Conserved strings in an Ising–XXZ model on a graph of six sites and seven bonds

Each site has a spin ½ with Pauli matrices X, Y, Z, and a string is a product of these. Find the lowest eigenvalue E₀, and the next, of
  (a) H = −3Z₁Z₂ − 3Z₁Z₃ − 3Z₂Z₃ − 3Z₃Z₄ − 3Z₃Z₅ − 3Z₄Z₆ − 3Z₅Z₆ + X₁X₂ + Y₁Y₂ + X₄X₆ + Y₄Y₆
  (b) H = 2Z₁Z₂ + 2Z₁Z₃ + 4Z₂Z₃ + 2Z₃Z₄ + 2Z₃Z₅ + 2Z₄Z₆ + 2Z₅Z₆ + X₅X₆ + Y₅Y₆ + X₁X₂ + Y₁Y₂
  (c) H = Z₁Z₂ + Z₁Z₃ + Z₂Z₃ + Z₃Z₄ + Z₃Z₅ + Z₄Z₆ + Z₅Z₆ + 2X₁X₂ + 2Y₁Y₂ + 2X₅X₆ + 2Y₅Y₆

Lower bounds are rounded down. Percentages come from the rounded numbers as printed.

(a) A sum Σ aP of mutually anticommuting strings squares to Σ a², so it is at least −√(Σ a²). Splitting the terms into such groups,
  X₁X₂ − 3Z₁Z₃ ≥ −√(1 + 9) = −√10
  Y₁Y₂ − 3Z₂Z₃ ≥ −√(1 + 9) = −√10
  −3Z₃Z₄ + X₄X₆ ≥ −√(9 + 1) = −√10
  −3Z₅Z₆ + Y₄Y₆ ≥ −√(9 + 1) = −√10
  −3Z₁Z₂ − 3Z₃Z₅ − 3Z₄Z₆ ≥ −9 (term by term)
and E₀ ≥ −9 − 4√10 ≥ −21.6492.

The independent strings q₁ = Z₁Z₂, q₂ = Z₃Z₅ and q₃ = Z₄Z₆ commute with each other and with every term, so each can be set to ±1. Since Z₂Z₃ = q₁·Z₁Z₃, Z₅Z₆ = q₂q₃·Z₃Z₄, Y₁Y₂ = −q₁·X₁X₂, Y₄Y₆ = −q₃·X₄X₆, Z₁Z₂ = q₁, Z₃Z₅ = q₂, Z₄Z₆ = q₃,
  H = −3q₁ − 3q₂ − 3q₃ + (−3 − 3q₁)Z₁Z₃ + (1 − q₁)X₁X₂ + (−3 − 3q₂q₃)Z₃Z₄ + (1 − q₃)X₄X₆.
Here Z₁Z₃ and X₁X₂ anticommute, and Z₃Z₄ and X₄X₆ anticommute, while the two groups commute. In a sector both groups and their product are traceless, so each gives a square root with either sign.

Each row is a sector. Its lowest level is the constant, if any, minus the length of each vector of coefficients.
q₁ q₂ q₃ | constant | coefficients of Z₁Z₃, X₁X₂ | coefficients of Z₃Z₄, X₄X₆ | lowest level
+ + + | −9 | (−6, 0) | (−6, 0) | −21
+ + − | −3 | (−6, 0) | (0, 2) | −11
+ − + | −3 | (−6, 0) | (0, 0) | −9
+ − − | 3 | (−6, 0) | (−6, 2) | −3 − 2√10 ≈ −9.325
− + + | −3 | (0, 2) | (−6, 0) | −11
− + − | 3 | (0, 2) | (0, 2) | −1
− − + | 3 | (0, 2) | (0, 0) | 1
− − − | 9 | (0, 2) | (−6, 2) | 7 − 2√10 ≈ 0.675

Each choice of the q's and of the roots' signs holds two states. So E₀ = −21, with two states. The next level is −11, and the gap is 10. The first bound was 3.1% too low.

(b) Grouping the terms,
  X₁X₂ + 2Z₁Z₃ ≥ −√(1 + 4) = −√5
  Y₁Y₂ + 4Z₂Z₃ ≥ −√(1 + 16) = −√17
  2Z₃Z₅ + X₅X₆ ≥ −√(4 + 1) = −√5
  2Z₄Z₆ + Y₅Y₆ ≥ −√(4 + 1) = −√5
  2Z₁Z₂ + 2Z₃Z₄ + 2Z₅Z₆ ≥ −6 (term by term)
and E₀ ≥ −6 − 3√5 − √17 ≥ −16.8314.

The independent strings q₁ = Z₁Z₂, q₂ = Z₃Z₄ and q₃ = Z₅Z₆ commute with each other and with every term, so each can be set to ±1. Since Z₂Z₃ = q₁·Z₁Z₃, Z₄Z₆ = q₂q₃·Z₃Z₅, Y₅Y₆ = −q₃·X₅X₆, Y₁Y₂ = −q₁·X₁X₂, Z₁Z₂ = q₁, Z₃Z₄ = q₂, Z₅Z₆ = q₃,
  H = 2q₁ + 2q₂ + 2q₃ + (2 + 4q₁)Z₁Z₃ + (1 − q₁)X₁X₂ + (2 + 2q₂q₃)Z₃Z₅ + (1 − q₃)X₅X₆.
Here Z₁Z₃ and X₁X₂ anticommute, and Z₃Z₅ and X₅X₆ anticommute, while the two groups commute. In a sector both groups and their product are traceless, so each gives a square root with either sign.

q₁ q₂ q₃ | constant | coefficients of Z₁Z₃, X₁X₂ | coefficients of Z₃Z₅, X₅X₆ | lowest level
+ + + | 6 | (6, 0) | (4, 0) | −4
+ + − | 2 | (6, 0) | (0, 2) | −6
+ − + | 2 | (6, 0) | (0, 0) | −4
+ − − | −2 | (6, 0) | (4, 2) | −8 − 2√5 ≈ −12.472
− + + | 2 | (−2, 2) | (4, 0) | −2 − 2√2 ≈ −4.828
− + − | −2 | (−2, 2) | (0, 2) | −4 − 2√2 ≈ −6.828
− − + | −2 | (−2, 2) | (0, 0) | −2 − 2√2 ≈ −4.828
− − − | −6 | (−2, 2) | (4, 2) | −6 − 2√2 − 2√5 ≈ −13.301

Each choice of the q's and of the roots' signs holds two states. So E₀ = −6 − 2√2 − 2√5 ≈ −13.3006, with two states. The next level is −8 − 2√5, and the gap is −2 + 2√2 ≈ 0.8284. The first bound was 27% too low.

(c) Grouping the terms,
  2X₁X₂ + Z₁Z₃ ≥ −√(4 + 1) = −√5
  2Y₁Y₂ + Z₂Z₃ ≥ −√(4 + 1) = −√5
  Z₃Z₅ + 2X₅X₆ ≥ −√(1 + 4) = −√5
  Z₄Z₆ + 2Y₅Y₆ ≥ −√(1 + 4) = −√5
  Z₁Z₂ + Z₃Z₄ + Z₅Z₆ ≥ −3 (term by term)
and E₀ ≥ −3 − 4√5 ≥ −11.9443.

Since Z₂Z₃ = q₁·Z₁Z₃, Z₄Z₆ = q₂q₃·Z₃Z₅, Y₁Y₂ = −q₁·X₁X₂, Y₅Y₆ = −q₃·X₅X₆, Z₁Z₂ = q₁, Z₃Z₄ = q₂, Z₅Z₆ = q₃,
  H = q₁ + q₂ + q₃ + (1 + q₁)Z₁Z₃ + (2 − 2q₁)X₁X₂ + (1 + q₂q₃)Z₃Z₅ + (2 − 2q₃)X₅X₆.

q₁ q₂ q₃ | constant | coefficients of Z₁Z₃, X₁X₂ | coefficients of Z₃Z₅, X₅X₆ | lowest level
+ + + | 3 | (2, 0) | (2, 0) | −1
+ + − | 1 | (2, 0) | (0, 4) | −5
+ − + | 1 | (2, 0) | (0, 0) | −1
+ − − | −1 | (2, 0) | (2, 4) | −3 − 2√5 ≈ −7.472
− + + | 1 | (0, 4) | (2, 0) | −5
− + − | −1 | (0, 4) | (0, 4) | −9
− − + | −1 | (0, 4) | (0, 0) | −5
− − − | −3 | (0, 4) | (2, 4) | −7 − 2√5 ≈ −11.472

Each choice of the q's and of the roots' signs holds two states. So E₀ = −7 − 2√5 ≈ −11.4721, with two states. The next level is −9, and the gap is −2 + 2√5 ≈ 2.4721. The first bound was 4.1% too low.